Bottom of the lowest band, from local energies, in a centred rectangular lattice with plane group c2mm

A particle in the infinite continuum has H = −∇² + V, where

V = 2.5 C₁
C₁ = cos x cos y

The coordinates are the phases bᵢ·r of the conventional cell's reciprocal basis, so ∇² = ∂x² + 0.5∂y², with energies in units of ħ²b₁²/2m. Reciprocal vectors G = (h, j) have integer entries with h + j even, and |G|² = h² + 0.5j². Bound the least energy E₀, which is measured from V's mean.

Bounds are rounded outwards (lower ones down, upper ones up). Percentages come from the printed numbers.

Term by term, V ≥ v = −(2.5×1) = −2.5. To improve on E₀ ≥ −2.5, write H = (∇ + ∇S)†·(∇ + ∇S) + ε, with S real and periodic. Here ε = V + ∇²S − |∇S|² is the local energy of exp(−S). The first term is nonnegative and annihilates exp(−S), so min ε ≤ E₀ ≤ max ε (Barta).

Build S from C₁. Each symmetrized wave C below has −∇²C = tC, so its coefficient in ∇Cᵢ·∇Cⱼ is that in CᵢCⱼ times (tᵢ + tⱼ − t)/2.

wave | t | size at most
C₁ | 1.5 | 1
C₂ = cos 2y | 2 | 1
C₃ = cos 2x | 4 | 1
C₄ = cos 2x cos 2y | 6 | 1

C₁² = 1/4 + (1/4) C₂ + (1/4) C₃ + (1/4) C₄, so |∇C₁|² = 3/8 + (1/8) C₂ − (1/8) C₃ − (3/8) C₄

For S = s₁C₁, ε has mean −0.375 s₁², and its terms include C₁ times 2.5 − 1.5 s₁.

The coefficient 5/3 would make ∇²S cancel V. Tuned for a term-by-term estimate, S = 0.75 C₁ gives
ε = −0.2109375 + 1.375 C₁ − 0.0703125 C₂ + 0.0703125 C₃ + 0.2109375 C₄.
The waves add up to at most 1.7266 in size, so E₀ ≥ −1.938.

Tuned for the true minimum, S = 0.92 C₁ gives
ε = −0.3174 + 1.12 C₁ − 0.1058 C₂ + 0.1058 C₃ + 0.3174 C₄.
Subdivision proves −1.217 ≤ ε ≤ 1.13 everywhere.

Since min ε is concave in S, it can be maximized numerically, and then proved by subdivision. The listed waves join S in order of their terms' sizes in the last ε above. The shortfall is measured from the upper end of −0.85127 ≤ E₀ ≤ −0.85126, which Ritz's method and a Schur complement give in 514 fully symmetric functions (the ground state is positive, so it has that symmetry).

waves in S | rounded coefficient of C₁ | E₀ ≥ | relative shortfall | time
C₁ | 0.92 | −1.217 | 43% | 14 ms
+ C₂, C₄ | 1.2 | −0.973 | 14% | 43 ms
+ C₃ | 1.2 | −0.948 | 11% | 35 ms
+ 4 more from the previous row's ε | 1.3 | −0.881 | 3.5% | 60 ms
+ 8 more from the previous row's ε | 1.4 | −0.8608 | 1.1% | 0.2 s
+ 16 more from the previous row's ε | 1.5 | −0.8523 | 0.12% | 1.1 s

Second-order perturbation theory gives −2.5²×(1/4)/1.5 ≈ −1.042, which is provably too low, by about 22% of |E₀|.

Scale V by λ, and compare the first row's bound and relative shortfall with those of the Schur complement on the 2 functions of least t, which lowers λV among the rest to a floor proved afresh for each λ. Barta's bounds use the unrounded coefficients.

λ | E₀ at most | floor of λV | rounded coefficient in S | Barta | Schur
0.25 | −0.06407 | −0.625 | 0.35 | −0.1433 (124%) | −0.06459 (0.81%)
1 | −0.85126 | −2.5 | 0.92 | −1.217 (43%) | −1.225 (44%)
4 | −6.37 | −10 | 2.1 | −7.06 (11%) | −10.30 (62%)
16 | −32.5 | −40 | 4.3 | −33.8 (4.0%) | −48.6 (50%)

Barta's bound is the higher only at λ = 1, 4 and 16.